How a Zeeman field on C6 polarizes the rest of 4-thiouracil

4-Thiouracil, C₄H₄N₂OS, is the planar ring NH–C(O)–NH–C(S)–CH–CH, numbered 1 to 6 in that order, with O7 on C2 and S8 on C4. The ring atoms lie on a circle in the yz plane, with z pointing from its centre to N1 and numbers increasing from +z towards +y, and outside bonds are radial. It has N1–C2 = 1.39, C2–N3 = 1.39, N3–C4 = 1.38, C4–C5 = 1.45, C5–C6 = 1.36, C6–N1 = 1.37, C2–O7 = 1.22, C4–S8 = 1.66, N–H = 1.01 and C–H = 1.09 Å. Ĥ is the Coulomb Hamiltonian of 10 π electrons (56 more are frozen) in 8 orbitals: π₁² π₂² π₃² π₄² π₅² of Hartree–Fock (RHF) in cc-pVDZ, and the 3 virtual π combinations closest to the STO-3G space. Its rounded integrals define a finite-basis problem, not the continuum one. Energies are in Eh, with totals counted from E(RHF) = −735.142 Eh. The Fock levels are π₁ −0.666 (28% on C2), π₂ −0.538 (37% each on N1 and N3), π₃ −0.516 (40% on O7), π₄ −0.391, π₅ −0.322 (58% on S8), π₆ 0.137 (35% on C4), π₇ 0.228 (44% on C2) and π₈ 0.359 (23% on C5). Percentages are uncertified weights of orbitals on atoms and, below, of vectors in excitations i → a of the RHF determinant (only the largest are listed).

ψ is the lowest of 1176 ¹A′ states (in Cs), with energy E₀. Let O_b be the π spin S_z on atom b, in Löwdin-orthogonalized projections of the valence STO-3G functions. Adding −εO_a to Ĥ, where a is C6, changes ⟨O_b⟩ by εR_b to first order. Bound R_b, first when b is S8. Bounds are rounded outwards. Widths are taken from the printed bounds; other table entries, intermediate steps and diagnostics use unrounded values.

As an exception, the self-response's ratio to the uncoupled one comes from the printed numbers. Its range is rounded outwards.

R_b = 2⟨f|K⁻¹|g⟩, where K = Ĥ − E₀, and f and g are O_aψ and O_bψ, both triplets. An untimed diagonalization, then verified, supplies ψ and the gap in K ⪰ Δ for each symmetry in which f has a part:
symmetry | states | lowest state | Δ | f consists of | ‖f‖ | ‖g‖ | ⟨f, g⟩
³A′ | 1512 | 86% π₅ → π₆ | 0.167 | 13% π₃ → π₆ and 12% π₅ → π₆ | 0.397 | 0.3466 | −0.0152

For any x and y, with residuals r = f − Kx and s = g − Ky, J = ⟨f, y⟩ + ⟨x, s⟩ is off by ⟨r|K⁻¹|s⟩. As ‖2K⁻¹ − 1/Δ‖ ≤ 1/Δ, R_b lies in 2J + (⟨r, s⟩ ± ‖r‖‖s‖)/Δ (Barnsley–Robinson). With x = y = 0 this is (−0.01523 ± 0.3970×0.3466)/0.167 ≈ [−0.92, 0.74]. Taking x = f/ω, with f's mean excitation energy ω = 0.291, and y likewise, gives −0.2459 + (−0.003633 ± 0.1805×0.1090)/0.167 ≈ [−0.39, −0.14]. Later rows make J stationary in larger spaces: the span of O_cψ over all atoms c, or excitations of the determinant. Widths are relative to the uncertified R_b = −0.292.
x and y | dimension | ms | 2J | centre shift | ± | R_b | relative width | R_a
x = y = 0 | 0 | 15 | 0 | −0.091 | 0.824 | [−0.92, 0.74] | 568% | [0.00, 1.89]
x ∝ f, y ∝ g | 1 | 19 | −0.246 | −0.022 | 0.118 | [−0.39, −0.14] | 86% | [1.08, 1.48]
span of all O_cψ | 7 | 21 | −0.279 | −0.014 | 0.071 | [−0.37, −0.22] | 51% | [1.18, 1.41]
singles | 15 | 29 | −0.206 | −0.212 | 0.792 | [−1.21, 0.38] | 545% | [1.01, 2.45]
up to doubles | 150 | 35 | −0.217 | −0.207 | 0.751 | [−1.18, 0.33] | 517% | [1.06, 2.43]
up to triples | 600 | 46 | −0.2896 | −0.0144 | 0.0493 | [−0.354, −0.254] | 34% | [1.264, 1.343]
up to quadruples | 1170 | 110 | −0.2907 | −0.0092 | 0.0274 | [−0.328, −0.272] | 19% | [1.267, 1.311]
up to quintuples | 1467 | 150 | −0.292076 | −0.00001 | 0.000057 | [−0.29215, −0.29202] | 0.045% | [1.270868, 1.270968]

The 7 vectors made from the correlated ψ give an interval 10 times narrower than the 150 excitations of the determinant.

For all atoms, beside the uncertified sum over uncoupled RHF orbitals:
b | bonds from C6 | ⟨f, g⟩ | uncoupled | x ∝ f, y ∝ g | span of all O_cψ | up to quintuples | first of all the trial spaces to fix the sign
C6 | 0 | 0.1576 | 0.363 | [1.08, 1.48] | [1.18, 1.41] | [1.270868, 1.270968] | x ∝ f, y ∝ g
N1 | 1 | −0.0228 | −0.038 | [−0.15, 0.04] | [−0.10, 0.04] | [−0.020126, −0.020053] | up to quadruples
C5 | 1 | −0.1231 | −0.258 | [−1.25, −0.89] | [−1.21, −0.99] | [−1.079282, −1.079215] | x ∝ f, y ∝ g
C2 | 2 | 0.0010 | 0.001 | [−0.09, 0.14] | [−0.031, 0.062] | [0.011773, 0.011824] | up to quintuples
C4 | 2 | 0.0040 | −0.007 | [−0.08, 0.26] | [0.04, 0.18] | [0.105142, 0.105205] | span of all O_cψ
N3 | 3 | −0.0029 | −0.011 | [−0.15, 0.07] | [−0.11, 0.04] | [−0.029313, −0.029243] | up to triples
O7 | 3 | 0.0014 | −0.0002 | [−0.05, 0.12] | [−0.004, 0.075] | [0.032776, 0.032847] | up to triples
S8 | 3 | −0.0152 | −0.051 | [−0.39, −0.14] | [−0.37, −0.22] | [−0.29215, −0.29202] | x ∝ f, y ∝ g

Alternation of the sign with the number of bonds provably fails at O7. The uncoupled estimate has the wrong sign at C4. By the best bounds on R_a, the self-response is 3.50 to 3.51 times the uncoupled one.